A ground-state bootstrap for the compass ladder in a field

Each cell n ∈ ℤ has two spins ½, with Pauli matrices (Xₙ, Yₙ, Zₙ) and (X′ₙ, Y′ₙ, Z′ₙ), and

H = Σₙ [−XₙXₙ₊₁ − X′ₙX′ₙ₊₁ + ZₙZ′ₙ − 0.5 (Zₙ + Z′ₙ)].

Without a trial state, bound ⟨ZₙZ′ₙ⟩ and the energy per cell, e, in every translation-invariant ground state.

Bounds are rounded outwards (lower ones down, upper ones up). Widths and percentages come from the printed bounds.

A ground state is stationary and no local operator A can lower its energy, so ⟨[H, A]⟩ = 0 and ⟨A†[H, A]⟩ ≥ 0. For example,

[H, Xₙ] = 2i(−0.5Yₙ + YₙZ′ₙ),
[H, Zₙ] = 2i(Xₙ₋₁Yₙ + YₙXₙ₊₁),
[H, X′ₙ] = 2i(−0.5Y′ₙ + ZₙY′ₙ),
[H, Z′ₙ] = 2i(X′ₙ₋₁Y′ₙ + Y′ₙX′ₙ₊₁).

A semidefinite program over locally translation-invariant density matrices on five spins (ordered 1, 1′, 2, …) gives only ⟨ZₙZ′ₙ⟩ ≤ 1. Each line adds one equation, or the real part of one inequality, rescaled and with its strings translated to the origin. It was picked for its gain and brevity, from up to 12 violated ones tried at that step. Its value at the previous optimum and the program's new bound follow.
- A = X′₁X₂: ⟨Z₁ + Z′₁ − 4Z₁Z′₁⟩ ≥ 0 (was −4.00), and now ⟨ZₙZ′ₙ⟩ ≤ 0.334.
- A = 2X′₁ − iY′₁ + 2Z₁X′₁: ⟨4Z₁ + 7Z′₁ + 10Z₁Z′₁ − 16X₁X₂ − 4X′₁X′₂⟩ ≤ −4 (was 10.89), and now ⟨ZₙZ′ₙ⟩ ≤ 0.330.
- A = 3X′₁ + Z₁X′₁: ⟨Z′₁ + 7Z₁Z′₁ − 2X₁X₂⟩ ≤ 0 (was 1.48), and now ⟨ZₙZ′ₙ⟩ ≤ 0.196.
- A = 3X₁ − iY₁Z′₁: ⟨5Z₁ + 3Z′₁ − 10Z₁Z′₁ + 2X₁X₂ + 2X′₁X′₂⟩ ≥ 6 (was 3.68), and now ⟨ZₙZ′ₙ⟩ ≤ 0.147.

Starting afresh from e ≤ 2.584:
- A = Y₁ + iX₁Z′₁ − Y₁Z′₁: ⟨7Z₁ + 6Z′₁ − 8Z₁Z′₁ + 8X₁X₂ + 8X′₁X′₂ − 4X₁Z′₁X₂ − 4X′₁Z₂X′₂ − 4Z₁X′₁X′₂ − 4X₁X₂Z′₂⟩ ≥ 6 (was −30.43), and now e ≤ 0.908.
- A = Y′₁ + iZ₁X′₁ + Z₁Y′₁: ⟨2Z₁ + Z′₁ + 4Z₁Z′₁ − 8X₁X₂ − 8X′₁X′₂ − 4X₁Z′₁X₂ − 4X′₁Z₂X′₂ − 4Z₁X′₁X′₂ − 4X₁X₂Z′₂⟩ ≤ −2 (was 23.21), and now e ≤ −0.119.
- A = 2X′₁X₂ + iX′₁Y₂ + iY′₁X₂: ⟨4Z₁ + 4Z′₁ − 6Z₁Z′₁ − 2Z′₁Z₂ + X₁X₂ − Z₁Z₂ + X′₁X′₂ − Z′₁Z′₂ + 2Z₁Z′₁Z₂ + 2Z′₁Z₂Z′₂⟩ ≥ 2 (was −12.01), and now e ≤ −0.389.
The short conditions tried left ⟨ZₙZ′ₙ⟩ ≥ −1 almost or wholly unchanged.

The state may be averaged over complex conjugation and over the Pauli strings that commute with H, which settles many equations. With the remaining ones that fit the window (for single strings A within it), and the inequalities of all A on k adjacent spins, the bounds are as follows. Widths are those of e, relative to the estimate |e| ≈ 2.20238 from the trial state below.

spins | k | equations | ⟨ZₙZ′ₙ⟩ | e | width / |e| | time
4 | 1 | 0 | −1 to 0.311 | −2.324 to −0.249 | 94% | 0.08 s
5 | 2 | 5 | −1 to −0.028 | −2.225 to −0.999 | 56% | 0.3 s
6 | 3 | 36 | −0.883 to −0.127 | −2.219 to −1.131 | 49% | 3 s

A matrix-product state of bond dimension 16 has ⟨ZₙZ′ₙ⟩ = −0.2162 and proves e ≤ −2.20238. On six spins:

conditions | ⟨ZₙZ′ₙ⟩
equations only | −1 to 0.940
equations, k = 1 | −1 to 0.283
equations, k = 2 | −1 to −0.085
equations, k = 3 | −0.883 to −0.127
e ≤ −2.20238 only | −0.392 to −0.157
equations, k = 3, e ≤ −2.20238 | −0.290 to −0.191

The interval from commutators, of width 0.756, is 3.2 times wider than the one from the trial energy, of width 0.235. On six spins positivity alone gives e ≥ −2.219, and commutators add nothing to these digits. Without a trial state, the best bounds are −0.883 ≤ ⟨ZₙZ′ₙ⟩ ≤ −0.127 and −2.219 ≤ e ≤ −1.131. They come from the first table's row for six spins. The programs' certificates are not printed.